Quantum Max Cut on a graph with 6 vertices and 8 edges, with weights

On 6 qubits, hᵢⱼ = (1 − SWAPᵢⱼ)/2 projects on a singlet. Bound the top eigenvalue λ of Σ w hᵢⱼ over the 8 edges:
w = 3 on 1–2, 1–3
w = 2 on 2–4, 3–4, 5–6
w = 1 on 2–3, 4–5, 4–6

Bounds are rounded outwards (lower ones down, upper ones up). Percentages come from the printed bounds, and the share of λ that the matching achieves is rounded down.

Any state's score bounds λ from below. A maximum cut, {1,4,6} | {2,3,5}, misses 2–3, 4–6, and scores 13/2 as a product state. Singlets on the matching 1–3, 2–4, 5–6 leave 1/4 on the other edges, and score 7 + 8/4 = 9.

From above, a star of d edges has Σh ≤ (d+1)/2, so the positive parts of 2⟨h⟩ − 1 form a fractional matching. Its dual, yᵢ + yⱼ ≥ w with y = 5/2 on {1}, 2 on {5}, 3/2 on {4} and 1/2 on {2,3} (0 elsewhere), gives λ ≤ (15 + 7)/2 = 11.

Squares of Hermitian operators are nonnegative, and expand by h² = h and {hᵢⱼ, hᵢₖ} = (hᵢⱼ + hᵢₖ − hⱼₖ)/2. Images are under the 4 symmetries generated by (2 3) and (5 6).
  (3 − 2(h₁₂ + h₁₃))² = 9 − 6(h₁₂ + h₁₃) − 2h₂₃, weight 1
  (3 − 2(h₁₂ + h₂₃ + h₂₄))² = 9 − 4(h₁₂ + h₂₃ + h₂₄) − 2(h₁₃ + h₁₄ + h₃₄), weight 2, 2 images
  (3 − 2(h₄₅ + h₄₆ + h₅₆))² = 9 − 6(h₄₅ + h₄₆ + h₅₆), weight 1
The weighted sum is ≥ 0, with constant 9 + 2×2×9 + 9 = 54. Dropping non-edges, each coefficient of −h should reach 6w:
  1–2, 1–3: 6 + 2×4 + 2×2 = 18
  2–3: 2 + 2×2×4 = 18
  2–4, 3–4: 2×4 + 2×2 = 12
  4–5, 4–6: 6
  5–6: 6, short by 6
Since h ≤ 1, λ ≤ (54 + 6)/6 = 10.

An eigenstate of total spin 0 attains this, so λ = 10 exactly, and the stars are 10% off. At level k of a hierarchy, a semidefinite program finds the best sum of squares of degree-k polynomials in Paulis or swaps:
  Pauli level 1 (8 moments): λ ≤ 12.1876, 22% off
  swap level 1 (25 moments): λ ≤ 10.00001, <0.001% off

Total spin 3 scores 0. For each lower total spin S, the top eigenvalue, and its bound from swap level 1 with ⟨hS²⟩ = S(S+1)⟨h⟩ imposed:
  S = 2, irrep [5,1], dimension 6 − 1 = 5: x/2 ≈ 5.330, where x³ − 18x² + 85x − 72 = 0; bound 5.330
  S = 1, irrep [4,2], dimension 15 − 6 = 9: x/2 ≈ 8.225, where x⁴ − 36x³ + 425x² − 1842x + 2320 = 0; bound 8.301
  S = 0, irrep [3,3], dimension 20 − 15 = 5: 10; bound 10.001
Only S = 0 has a bound reaching λ.

By the printed squares alone, the matching achieves 9/10 ≥ 90.0% of λ.